Sharing the field among bonds: the XYZ model in a field on a pentagon

Each site has a spin ½ with Pauli matrices X, Y, Z, and a string is a product of these. Enclose the lowest eigenvalue E₀ of
  (a) H = −2X₁X₂ − 2Y₁Y₂ − 2X₁X₅ − 2Y₁Y₅ − Z₁Z₅ − 2X₂X₃ − 2Y₂Y₃ − Z₂Z₃ − 3X₃X₄ − 2Y₃Y₄ − Z₃Z₄ − 3X₄X₅ − 2Y₄Y₅ − Z₄Z₅ − 6Z₁ − 6Z₂ − 4Z₃ − 8Z₄ − 4Z₅
  (b) H = −3X₁X₂ + Y₁Y₂ + 2Z₁Z₂ − 3X₁X₅ + Y₁Y₅ + 2Z₁Z₅ − 3X₂X₃ + Y₂Y₃ + 2Z₂Z₃ − 3X₃X₄ + Y₃Y₄ + 2Z₃Z₄ − 3X₄X₅ + Y₄Y₅ + 2Z₄Z₅ − 8Z₁ − 8Z₂ − 8Z₃ − 8Z₄ − 8Z₅
  (c) H = −2X₁X₂ − Y₁Y₂ − 2X₁X₅ − Y₁Y₅ − 2X₂X₃ − Y₂Y₃ − 2X₃X₄ − Y₃Y₄ − 2X₄X₅ − Y₄Y₅ − 6Z₁ − 6Z₂ − 6Z₃ − 6Z₄ − 6Z₅

Bounds are rounded outwards (lower ones down, upper ones up). Percentages come from the rounded numbers as printed.

(a) Giving each term its own lowest eigenvalue, E₀ ≥ −54. On one bond, ZZ = q = ±1 is conserved, so YY = −qXX and the second Z is q times the first. That leaves two anticommuting strings, so xXX + yYY + zZZ with fields −b and −b′ has the lowest level qz − √((x − qy)² + (b + qb′)²), listed below for q = 1 and then −1. Each site's field may be divided among its bonds so as to raise the total. Split H into the left sides of
  −2X₁X₂ − 2Y₁Y₂ − Z₁ − 4Z₂ ≥ min(−√(0² + 5²), −√(4² + 3²)) = −5
  −2X₁X₅ − 2Y₁Y₅ − Z₁Z₅ − 5Z₁ ≥ min(−1 − √(0² + 5²), 1 − √(4² + 5²)) = −6
  −2X₂X₃ − 2Y₂Y₃ − Z₂Z₃ − 2Z₂ − (1/2)Z₃ ≥ min(−1 − √(0² + (5/2)²), 1 − √(4² + (3/2)²)) = −7/2
  −3X₃X₄ − 2Y₃Y₄ − Z₃Z₄ − (7/2)Z₃ − 4Z₄ ≥ min(−1 − √(1² + (15/2)²), 1 − √(5² + (1/2)²)) = −1 − √229/2
  −3X₄X₅ − 2Y₄Y₅ − Z₄Z₅ − 4Z₄ − 4Z₅ ≥ min(−1 − √(1² + 8²), 1 − √(5² + 0²)) = −1 − √65
So E₀ ≥ −33/2 − √65 − √229/2 ≥ −32.1287.

For an upper bound, take the state with Z₁ = Z₂ = Z₃ = Z₄ = Z₅ = 1. Only products of the fixed strings have nonzero means, so ⟨X₁X₂⟩ = ⟨Y₁Y₂⟩ = ⟨X₁X₅⟩ = ⟨Y₁Y₅⟩ = ⟨X₂X₃⟩ = ⟨Y₂Y₃⟩ = ⟨X₃X₄⟩ = ⟨Y₃Y₄⟩ = ⟨X₄X₅⟩ = ⟨Y₄Y₅⟩ = 0, ⟨Z₁Z₅⟩ = ⟨Z₂Z₃⟩ = ⟨Z₃Z₄⟩ = ⟨Z₄Z₅⟩ = 1. This gives ⟨H⟩ = −1 − 1 − 1 − 1 − 6 − 6 − 4 − 8 − 4 = −32.

Hence −32.1287 ≤ E₀ ≤ −32, a gap of 0.40% of the trial energy's depth below the spectrum's mean (at 0). Numerically (uncertified) E₀ ≈ −32.0795, so the upper bound has 62% of the slack.

(b) Term by term, E₀ ≥ −70. Split H into the left sides of
  −3X₁X₂ + Y₁Y₂ + 2Z₁Z₂ − 4Z₁ − 4Z₂ ≥ min(2 − √(4² + 8²), −2 − √(2² + 0²)) = 2 − 4√5
  −3X₁X₅ + Y₁Y₅ + 2Z₁Z₅ − 4Z₁ − 4Z₅ ≥ 2 − 4√5
  −3X₂X₃ + Y₂Y₃ + 2Z₂Z₃ − 4Z₂ − 4Z₃ ≥ 2 − 4√5
  −3X₃X₄ + Y₃Y₄ + 2Z₃Z₄ − 4Z₃ − 4Z₄ ≥ 2 − 4√5
  −3X₄X₅ + Y₄Y₅ + 2Z₄Z₅ − 4Z₄ − 4Z₅ ≥ 2 − 4√5
So E₀ ≥ 10 − 20√5 ≥ −34.7214.

For an upper bound, start from the state with Z₁ = Z₂ = Z₃ = Z₄ = Z₅ = 1. With c = cos θ and s = sin θ, U = exp(iθG/2) has U†PU = cP + i·sPG if P anticommutes with G. Apply U in turn for
  G = Y₁X₂, c₁ = 24/25, s₁ = −7/25
  G = X₄Y₅, c₂ = 24/25, s₂ = −7/25
  G = Y₃X₄, c₃ = 24/25, s₃ = −7/25
  G = Y₂X₃, c₄ = 24/25, s₄ = −7/25
Only products of the fixed strings have nonzero means in the starting state, so ⟨X₁X₂⟩ = −s₁c₄ = 168/625, ⟨Y₁Y₂⟩ = s₁ = −7/25, ⟨Z₁Z₂⟩ = c₄ = 24/25, ⟨X₁X₅⟩ = ⟨Y₁Y₅⟩ = 0, ⟨Z₁Z₅⟩ = c₁c₂ = 576/625, ⟨X₂X₃⟩ = −c₁s₄ = 168/625, ⟨Y₂Y₃⟩ = c₃s₄ = −168/625, ⟨Z₂Z₃⟩ = c₁c₃ = 576/625, ⟨X₃X₄⟩ = −s₃ = 7/25, ⟨Y₃Y₄⟩ = c₂s₃c₄ = −4032/15625, ⟨Z₃Z₄⟩ = c₂c₄ = 576/625, ⟨X₄X₅⟩ = −s₂ = 7/25, ⟨Y₄Y₅⟩ = s₂c₃ = −168/625, ⟨Z₄Z₅⟩ = c₃ = 24/25, ⟨Z₁⟩ = c₁ = 24/25, ⟨Z₂⟩ = c₁c₄ = 576/625, ⟨Z₃⟩ = c₃c₄ = 576/625, ⟨Z₄⟩ = c₂c₃ = 576/625, ⟨Z₅⟩ = c₂ = 24/25. This gives ⟨H⟩ = −3·(168/625) − 7/25 + 2·(24/25) + 2·(576/625) − 3·(168/625) − 168/625 + 2·(576/625) − 3·(7/25) − 4032/15625 + 2·(576/625) − 3·(7/25) − 168/625 + 2·(24/25) − 8·(24/25) − 8·(576/625) − 8·(576/625) − 8·(576/625) − 8·(24/25) ≤ −32.4772.

Hence −34.7214 ≤ E₀ ≤ −32.4772, a gap of 6.9% of the trial energy's depth below the spectrum's mean (at 0). Numerically E₀ ≈ −33.2414, so the lower bound has 66% of the slack.

(c) Term by term, E₀ ≥ −45. Split H into the left sides of
  −2X₁X₂ − Y₁Y₂ − 3Z₁ − 3Z₂ ≥ min(−√(1² + 6²), −√(3² + 0²)) = −√37
  −2X₁X₅ − Y₁Y₅ − 3Z₁ − 3Z₅ ≥ −√37
  −2X₂X₃ − Y₂Y₃ − 3Z₂ − 3Z₃ ≥ −√37
  −2X₃X₄ − Y₃Y₄ − 3Z₃ − 3Z₄ ≥ −√37
  −2X₄X₅ − Y₄Y₅ − 3Z₄ − 3Z₅ ≥ −√37
So E₀ ≥ −5√37 ≥ −30.4139.

For an upper bound, take the state with Z₁ = Z₂ = Z₃ = Z₄ = Z₅ = 1. Then ⟨X₁X₂⟩ = ⟨Y₁Y₂⟩ = ⟨X₁X₅⟩ = ⟨Y₁Y₅⟩ = ⟨X₂X₃⟩ = ⟨Y₂Y₃⟩ = ⟨X₃X₄⟩ = ⟨Y₃Y₄⟩ = ⟨X₄X₅⟩ = ⟨Y₄Y₅⟩ = 0. This gives ⟨H⟩ = −6 − 6 − 6 − 6 − 6 = −30.

Hence −30.4139 ≤ E₀ ≤ −30, a gap of 1.4% of the trial energy's depth below the spectrum's mean (at 0). Numerically E₀ ≈ −30.2260, so the upper bound has 55% of the slack.